The lowest S level of three bosons on a centre of charge 10: Temple's bound with correlated Gaussians

Three identical spinless bosons of unit mass and charge −1 move around a fixed charge Z = 10. In the continuum and in atomic units, H = Σᵢ(pᵢ²/2 − 10/rᵢ) + Σᵢ<ⱼ 1/rᵢⱼ. The sector S has L = 0 and even parity, with multiplets at E₁ ≤ E₂ ≤ …. Enclose E₁.

Bounds and ranges are rounded outwards (lower ends down, upper ends up), with c and η rounded up, and ρ − U down. The tables' gaps and shares come from the printed numbers.

Without repulsion S begins with 1s³ at −150; 1s²2s at −112.5. With hydrogenic orbitals of charge ζ, the repulsion in 1s³ S is, in Slater integrals, 3F⁰(1s,1s) = (15/8)ζ ≤ 1.8750ζ. So E₁ ≤ (3/2)(ζ² − 20ζ) + 1.8750ζ, or −131.835 at ζ = 9.38. Temple's inequality needs a proved ρ ≤ E₂ above the trial energy U, and −112.5 already qualifies. Bazley's inequality 1/r₁₂ ≥ P(P r₁₂ P)⁻¹P gives solvable Hamiltonians below H, where P projects on pairs from a set of hydrogenic and compact Slater-type orbitals. All omitted orbitals of each l are lowered to the first of them (marked ≥) and feel no repulsion, so the lowest state that uses one is infinitely degenerate, and caps every bound.
orbitals | states | cap (core + omitted orbitals) | E₁ ≥ | E₂ ≥
no repulsion | – | – | −150 | −112.5
1s–2s | 4 | S + ≥3s at −100.86 | −135.91 | −104.42
1s–3s + 5 compact | 59 | S + ≥4s at −97.24 | −132.66 | −102.73
1s–3s + 25 compact | 1237 | S + ≥4s at −97.12 | −132.27 | −102.32
1s–5s, 2p + 25 compact | 1636 | S + ≥6s at −95.38 | −132.27 | −102.31
We take ρ = −102.31.

Let ψ be a normalized sum of Gaussians exp(−Σ aᵢⱼ rᵢ·rⱼ), projected on S. Put U = ⟨H⟩, R = (H − U)ψ and σ = ‖R‖. No spectrum lies between E₁ and ρ, so ⟨(H − E₁)(H − ρ)⟩ ≥ 0, which is Temple's E₁ ≥ U − σ²/(ρ − U). Gaussians lack cusps, so it can pay to discount R at high momenta. Inserting a weight 1/(H + c) > 0 replaces σ² by (ρ + c)⟨R,(H + c)⁻¹R⟩. Split H into kinetic and potential energy, T + V. In this sector H ≥ −132.27, so a dilation gives 0.68T + V ≥ −132.27/0.68. Hence H + c ≥ 0.32(T + 40) for c = 208 ≥ 0.32 × 40 + 132.27/0.68. As (ρ + c)/0.32 ≤ 331, the weighted bound is E₁ ≥ U − 331η/(ρ − U), for any η ≥ ⟨R,(T + 40)⁻¹R⟩. In ball arithmetic, with gaps relative to a binding energy of about 38.1:
Gaussians | U | ρ − U | σ² | Temple | η | weighted | its gap | seconds
1 | −122.01 | 19.7 | 8180 | −538 | 9.02 | −274 | 399% | 0.02
5 | −131.81 | 29.5 | 3320 | −245 | 0.243 | −134.54 | 7.2% | 0.1
20 | −132.0482 | 29.7 | 638 | −153.6 | 0.00519 | −132.1061 | 0.15% | 0.9
60 | −132.05314 | 29.7 | 143 | −136.87 | 1.12×10⁻⁴ | −132.05439 | 0.0033% | 2.4
150 | −132.0532384 | 29.7 | 23.2 | −132.835 | 4.96×10⁻⁶ | −132.0532937 | 0.00015% | 8.0
350 | −132.0532414 | 29.7 | 13.0 | −132.491 | 1.72×10⁻⁶ | −132.0532606 | 0.000050% | 30

To get η, use 1/(T + 40) ≤ 2.61 Σ t·exp(−tT) over t = 0.01, 0.001, …. For three of the bases, here is ⟨R,exp(−tT)R⟩ with its rounded share of the sum. At all smaller t it's replaced by σ².
t | five Gaussians | 60 Gaussians | 350 Gaussians
0.01 | 1.57 (17%) | 4.24×10⁻⁴ (9.9%) | 4.94×10⁻⁶ (7.5%)
0.001 | 30.0 (32%) | 0.0112 (26%) | 2.27×10⁻⁴ (35%)
10⁻⁴ | 280 (30%) | 0.124 (29%) | 0.00216 (33%)
10⁻⁵ | 1570 (17%) | 0.781 (18%) | 0.0101 (15%)
10⁻⁶ | – | 3.55 (8.3%) | 0.0354 (5.4%)
10⁻⁷ | – | 18.4 (4.3%) | 0.108 (1.6%)
10⁻⁸ | – | – | 0.284 (0.43%)
the rest | 3320 (4.0%) | 143 (3.7%) | 13.0 (2.2%)

The last bound loses 331 × 1.72×10⁻⁶/29.7 = 1.92×10⁻⁵, where Temple's loses 13.0/29.7 = 0.438. Down the ladder the residual's effective kinetic energy σ²/η runs 910, 14000, 120000, 1.3×10⁶, 4.7×10⁶, 7.6×10⁶, against ⟨T⟩ ≈ 132. The earlier U lie 1.1, 1.0, 0.97, 0.91 and 0.60 times their η above the last U, whereas the bound has to allow for an error of 11.1η. The weighted bound first beats the comparison's −132.27 at 20 Gaussians. Choosing the share of T and c afresh, the last gap would be 0.000069% with ρ = −112.5, 0.000053% with ρ = −104.42, 0.000051% with ρ = −102.73, 0.000050% with ρ = −102.32 and 0.000050% if ρ reached −102.20, a separate upper bound on E₂.

Thus −132.0532606 ≤ E₁ ≤ −132.0532414, with the lower bound from the weighted column at 350 Gaussians. The S continuum starts at the lowest S level of two bosons, which a separate calculation puts in [−93.906820, −93.906805]. So E₁ is bound by 38.146421 to 38.146456. By Eckart, at most (U − E₁)/(ρ − E₁) ≤ 1.92×10⁻⁵/29.7 ≤ 6.5×10⁻⁷ of ψ's weight is in other levels. Uncertified, ψ has ⟨rᵢ⟩ = 0.1623, ⟨rᵢⱼ⟩ = 0.2392, ⟨1/rᵢ⟩ = 9.3751 and ⟨1/rᵢⱼ⟩ = 5.715, so ⟨V⟩ = −30 × 9.3751 + 3 × 5.715 ≈ −264.1.

The same method at other charges:
Z | ρ without repulsion | ρ with Bazley's | Gaussians | U | η | weighted
4 | −18 | −14.26 | 350 | −17.29995119 | 5.35×10⁻⁷ | −17.29995812
6 | −40.5 | −34.61 | 350 | −43.55161306 | 8.05×10⁻⁷ | −43.55162178
18 | −364.5 | −345.70 | 350 | −453.0544297 | 4.10×10⁻⁶ | −453.0544700